Critical couplings of the well r/(e^r − 1) in four dimensions, from Birman–Schwinger traces

In the continuum in four dimensions, H = −∇² − g v(r) (ħ = 1, mass ½), with v(r) = r/(e^r − 1). Bound states with ℓ = 0 appear at couplings g₁ < g₂ < …. Bound the first two from the sums Tₙ = Σⱼ gⱼ⁻ⁿ, then repeat for ℓ = 1 and for ℓ = 2.

Bounds are rounded outwards (lower ones down, upper ones up). Percentages come from the printed numbers.

At zero energy the radial function is f, with f″ + 3f′/r = −g v f and f(0) = 1. It decays when the Jost function D(g) = f(∞) vanishes. Expanding f = Σ(−g)ⁿfₙ gives f₀ = 1 and fₙ₊₁(r) = ∫₀^r s v(s) [1 − (s/r)²] fₙ(s) ds/2, and these nested integrals were enclosed with piecewise Taylor polynomials in 0.7 s. With D = Σ(−g)ⁿdₙ:

d₁ = ∫ r v dr/2 ≈ 1.202057
d₂ ≈ 0.4792490, d₃ ≈ 0.09487417, d₄ ≈ 0.01120068, d₅ ≈ 0.0008771437, d₆ ≈ 0.00004886289

Decimals are shown rounded, and later steps use unrounded values. D is the determinant Π(1 − g/gⱼ) of a positive kernel, so T₁ = d₁, T₂ = d₁T₁ − 2d₂, and so on by Newton's identities:

T₂ ≈ 1.4449408 − 0.9584980 ≈ 0.4864428
T₃ ≈ 0.5847319 − 0.5760846 + 0.2846225 ≈ 0.2932698
T₄ ≈ 0.3525270 − 0.2331272 + 0.1140441 − 0.04480270 ≈ 0.1886412
T₅ ≈ 0.1232809, T₆ ≈ 0.08092102

Positivity means Tₙ^(−1/n) < g₁ < Tₙ₋₁/Tₙ. By Bonferroni's inequalities, the first zero of D cut off at order n is a lower bound for odd n and an upper one for even n. A validated node count gives 1.520707 < g₁ < 1.520708, and brackets give each printed bound's relative error, from the middle of that interval.

n | Tₙ^(−1/n) | Tₙ₋₁/Tₙ | zero at order n
1 | 0.83 (45%) | none | 0.83 (45%)
2 | 1.433 (5.8%) | 2.48 (63%) | none
3 | 1.505 (1.0%) | 1.66 (9.2%) | 1.39 (8.6%)
4 | 1.5173 (0.22%) | 1.555 (2.3%) | 1.549 (1.9%)
5 | 1.51992 (0.052%) | 1.5302 (0.62%) | 1.5185 (0.15%)
6 | 1.52051 (0.013%) | 1.5235 (0.18%) | 1.52085 (0.0094%)

Four traces also define a 2×2 Ritz problem, (T₁ − gT₂)(T₃ − gT₄) = (T₂ − gT₃)², or g² − 14.61063g + 20.13566 = 0. Its roots G₁ ≈ 1.5406 and G₂ ≈ 13.07004 give g₁ ≤ 1.541, 1.7 times closer than T₃/T₄, and g₂ ≤ 13.08. Taking G₂⁻⁴ ≈ 0.0000343 out of T₄ raises that trace's bound from 1.517367 to g₁ ≥ 1.517436, which removes 2.1% of its error. Taking G₁⁻² ≈ 0.42133 out of T₂ gives g₂ ≥ 3.91, which is 22% below the node count's g₂ ≈ 5.0280.

For ℓ = 1, the kernel is [1 − (s/r)⁴]/4:
d₁ = ∫ r v dr/4 ≈ 0.6010285
d₂ ≈ 0.1461558, d₃ ≈ 0.01979899, d₄ ≈ 0.001722542
T₂ ≈ 0.36123520 − 0.29231152 ≈ 0.06892368
T₃ ≈ 0.04142509 − 0.08784377 + 0.05939697 ≈ 0.01297829
T₄ ≈ 0.007800319 − 0.010073592 + 0.011899755 − 0.006890169 ≈ 0.002736313
Then g² − 37.20527g + 151.2754 = 0, so 4.372 ≤ g₁ ≤ 4.65 and, from T₃, 6.92 ≤ g₂ ≤ 32.6.

For ℓ = 2, the kernel is [1 − (s/r)⁶]/6:
d₁ = ∫ r v dr/6 ≈ 0.4006856
d₂ ≈ 0.06972424, d₃ ≈ 0.007123381, d₄ ≈ 0.0004864443
T₂ ≈ 0.1605490 − 0.1394485 ≈ 0.02110050
T₃ ≈ 0.008454667 − 0.027937501 + 0.021370144 ≈ 0.001887310
T₄ ≈ 0.00075621816 − 0.00147121630 + 0.00285423657 − 0.00194577723 ≈ 0.0001934612
Then g² − 72.46220g + 597.8365 = 0, so 8.47 ≤ g₁ ≤ 9.50 and, from T₃, 11.1 ≤ g₂ ≤ 63.0.

In these two cases node counts give g₁ ≈ 4.4294 and 8.7369, and g₂ ≈ 9.5041 and 15.376, so g₂/g₁ goes from 3.31 to 2.15 and 1.76. Bargmann's 1/T₁ now falls short of g₁ by 62% and 71%, and T₂^(−1/2) by 14% and 21%. These intervals don't order the second ℓ = 0 level and the first ℓ = 2 level, which the node count puts at g ≈ 5.0280 and 8.7369.